The saturation field of the spin-½ Heisenberg two-leg ladder with four-spin exchange

Each cell n ∈ ℤ has spins aₙ and bₙ of length ½ (ħ = 1), and

H = H₀ − h Sᶻ_total, with H₀ = Σₙ [aₙ·aₙ₊₁ + bₙ·bₙ₊₁ + aₙ·bₙ − 2 (aₙ·bₙ)(aₙ₊₁·bₙ₊₁)].

Bracket h_sat, the least h at which the polarized state is a ground state.

Bounds and percentage ranges are rounded outwards (lower ends down, upper ends up), sometimes with a tiny safety margin. Excesses come from the printed numbers.

The polarized state has ⟨H₀⟩ = 3 × 1/4 − 2 × 1/16 = 0.625 per cell. A magnon (one spin lowered by a step) of momentum k costs an eigenvalue of h + T, where the Hermitian matrix T has

T_aa = −1 + cos k, T_bb = −1 + cos k, T_ab = 0.

With u = cos k, det(h + T) = (h + u − 1)². This is h² at k = 0 and (h − 2)² at k = π. Over all k, the largest root in h occurs at k = π. Below it a magnon lowers the energy, so h_sat ≥ h₁ = 2, where det(h + T) = (u + 1)².

N magnons that change H₀ by E prove h_sat ≥ −E/N. On Bloch sums of the magnon pairs a₁b₁, a₁a₂, a₁b₂ and b₁a₂ with momentum 0, H₀ changes by [[−2, 0, 1, 1], [0, −1.5, 0.5, 0.5], [1, 0.5, −2.5, −0.5], [1, 0.5, −0.5, −2.5]], with lowest level at most −4.1293, so h_sat ≥ 2.0646, above h₁. Each row below limits the span from the first magnon to the last, in sites ordered a₁, b₁, a₂, …, which cramps the larger N.

N | greatest span | states | momentum | mean span | h_sat ≥ | above h₁?
2 | 48 | 96 | 0 | 2.3 | 2.3294 | yes
3 | 24 | 552 | π | 5.1 | 2.3512 | yes
4 | 16 | 1120 | 0 | 7.2 | 2.4084 | yes
5 | 12 | 990 | π | 8.6 | 2.4317 | yes
6 | 12 | 1584 | 0 | 10.1 | 2.4349 | yes

The six magnons favour b₁a₂b₃a₄b₅a₆ (4.0%), a₁b₂a₃b₄a₅b₆ (2.9%) and a₁b₂b₃a₄b₅a₆ (2.4%), with the rest spread over other configurations. A matrix-product state of bond dimension 16 has ⟨H₀⟩ ≤ −2.01810 and ⟨Sᶻ⟩ ≥ 0.00000 per cell, which gives h_sat ≥ (0.625 + 2.01810)/(1 − 0.00000) ≥ 2.6431.

From above, H is the sum of the translates of

K = a₁·a₂ + b₁·b₂ + (1/2) (a₁·b₁ + a₂·b₂) − 2 (a₁·b₁)(a₂·b₂) − h[(1/2) (aᶻ₁ + aᶻ₂ + bᶻ₁ + bᶻ₂)],

whose polarized state lies below all its states with 1, 2, 3 and 4 magnons beyond h ≈ 2.000, 3.00000, 0.667 and 0.000, so h_sat ≤ 3.00001. Longer runs of sites, and added terms that cancel between translates, give these upper bounds:

best cluster tried of each length | equal shares | best terms added | excess over 2.6431 | time
a₁…b₂ | 3.00001 | 3.00001 | 14% | 0.04 s
a₁…a₃ | 3.422 | 2.732 | 3.4% | 0.07 s
a₁…b₃ | 2.821 | 2.667 | 0.90% | 0.07 s
a₁…a₄ | 3.123 | 2.6492 | 0.23% | 0.1 s
a₁…b₄ | 2.724 | 2.6492 | 0.23% | 0.3 s
a₁…a₅ | 2.998 | 2.6442 | 0.042% | 2 s

So 2.6431 ≤ h_sat ≤ 2.6442, which exceeds h₁ by 32.1 to 32.3%. The lower bound comes from the matrix-product state, and the upper from the row a₁…a₅, by separate certificates that are not printed.

With coupling g on (aₙ·bₙ)(aₙ₊₁·bₙ₊₁), and 2, 3 and 4 magnons kept within spans of only 32, 16 and 10 sites, which can understate or hide their binding:

g | h₁ | reached at | from 2 to 4 magnons | best upper bound on a₁…b₄
−0.5 | 2.75 | k = π | not needed | 2.7501
−1 | 2.5 | k = π | 2.5016 (N = 2) | 2.5308
−3 | 2 | k = π | 2.5545 (N = 4) | 3.1072
−4 | 2 | k = π | 2.7607 (N = 4) | 3.5835
−6 | 2 | k = π | 3.2170 (N = 4) | 4.5578